Closed-form bounds for [24]annulene in the Hubbard model

The molecule is C₂₄H₂₄, with the SMILES C1=CC=CC=CC=CC=CC=CC=CC=CC=CC=CC=CC=C1. Its 24 carbons, numbered in that order, have one π orbital each, and the 24 bonds are 1–2–…–24 and 1–24. The Hamiltonian is H = −t Σ hᵢⱼ + U Σ nᵢ↑nᵢ↓, where hᵢⱼ = Σσ (c†ᵢσ cⱼσ + h.c.) hops along a bond. Here t = 1 and U = 2, so energies are in units of t.

We bracket E₀, the lowest energy of this finite lattice model with 24 π electrons, from the bond graph and its spectrum. Working figures are rounded, while bounds come from interval arithmetic.

Bounds are rounded outwards (lower ones down, upper ones up), and working figures to the nearest. Gaps and percentages come from the printed bounds.

The graph is bipartite, with the 12 atoms 1, 3, 5, 7, 9, 11, 13, 15, 17, 19, 21 and 23 on one sublattice and 12 on the other, so by Lieb's theorem the ground state has spin 0. Its adjacency matrix A has two zero eigenvalues, and the others are ±x, where y = x² solves y¹¹ − 24y¹⁰ + 252y⁹ − … − 144 = 0. So x = 2, 1.9319 (twice), 1.7321 (twice), 1.4142 (twice), 1 (twice) and 0.5176 (twice). Dropping the repulsion gives E₀ ≥ −2Σx ≥ −30.384.

At half filling the repulsion equals Σ(nᵢ − 1)². Give each atom all of its repulsion and half of each hop. Its d neighbours act as one orbital with hopping √d/2, so that star's lowest energy is 0.5 − √(0.25 + d). With 24 of degree 2, E₀ ≥ −24×1.0000 = −24.0000.

Langer and Mattis's bound splits H − 12 by spin, into two copies of Tσ + 0.5Σsᵢ(nᵢσ − ½), where Tσ is one spin's hopping and sᵢ = 2nᵢ,−σ − 1 = ±1 is conserved. With s the diagonal matrix of those signs, each is at least −½tr√(A² + 0.25 − 0.5(As + sA)). Changing sign on one sublattice reverses only the last term, so by concavity it can be dropped:
E₀ ≥ 12 − tr√(A² + 0.25) ≈ 12 − 2(2.0616 + 2×1.9956 + 2×1.8028 + 2×1.5000 + 2×1.1180 + 2×0.7197) − 2×0.5 = −21.6676, and the certified bound is E₀ ≥ −21.668.

For upper bounds, let the two spins fill the negative levels of −A with opposite staggered potentials ±Δ. At Δ = 0.3, with ω = √(x² + Δ²), each eigenvalue ±x contributes −x²/ω to the hopping energy and Δ/ω to the total staggered moment.

x | eigenvalues | ω | x²/ω | Δ/ω
2.0000 | 2 | 2.022 | 1.978 | 0.148
1.9319 | 4 | 1.955 | 1.909 | 0.153
1.7321 | 4 | 1.758 | 1.707 | 0.171
1.4142 | 4 | 1.446 | 1.383 | 0.207
1.0000 | 4 | 1.044 | 0.958 | 0.287
0.5176 | 4 | 0.598 | 0.448 | 0.502
0.0000 | 2 | 0.300 | 0.000 | 1.000

The hopping energy is −29.576, and the moment per atom is m = 0.3157. Each atom's double occupancy is (1 − mᵢ²)/4, and uneven moments only lower the total, so this spin-density wave's repulsion is at most 12(1 − m²) ≈ 10.804, and E₀ ≤ −18.771. A self-consistent unrestricted determinant reaches −18.777.

A product of singlets puts the two-electron ground state on 1–24, 2–3, 4–5, 6–7, 8–9, 10–11, 12–13, 14–15, 16–17, 18–19, 20–21 and 22–23 (1 − √5 = −1.23607 each). The other 12 bonds average to zero, so E₀ ≤ −14.832.

With the unrestricted determinant, −21.668 ≤ E₀ ≤ −18.777, a gap of 15% of that state's binding energy from separate atoms. Redoing the closed-form constructions at other U gives:

U | E₀ ≥ | ≤ spin-density wave | ≤ product of singlets | gap to the best of these
0.5 | −27.788 | −27.404 | −21.186 | 1.4%
1 | −25.491 | −24.451 | −18.738 | 4.3%
4 | −16.263 | −11.256 | −9.941 | 44%
8 | −10.369 | −5.905 | −5.665 | 76%
16 | −5.745 | −2.988 | −2.954 | 92%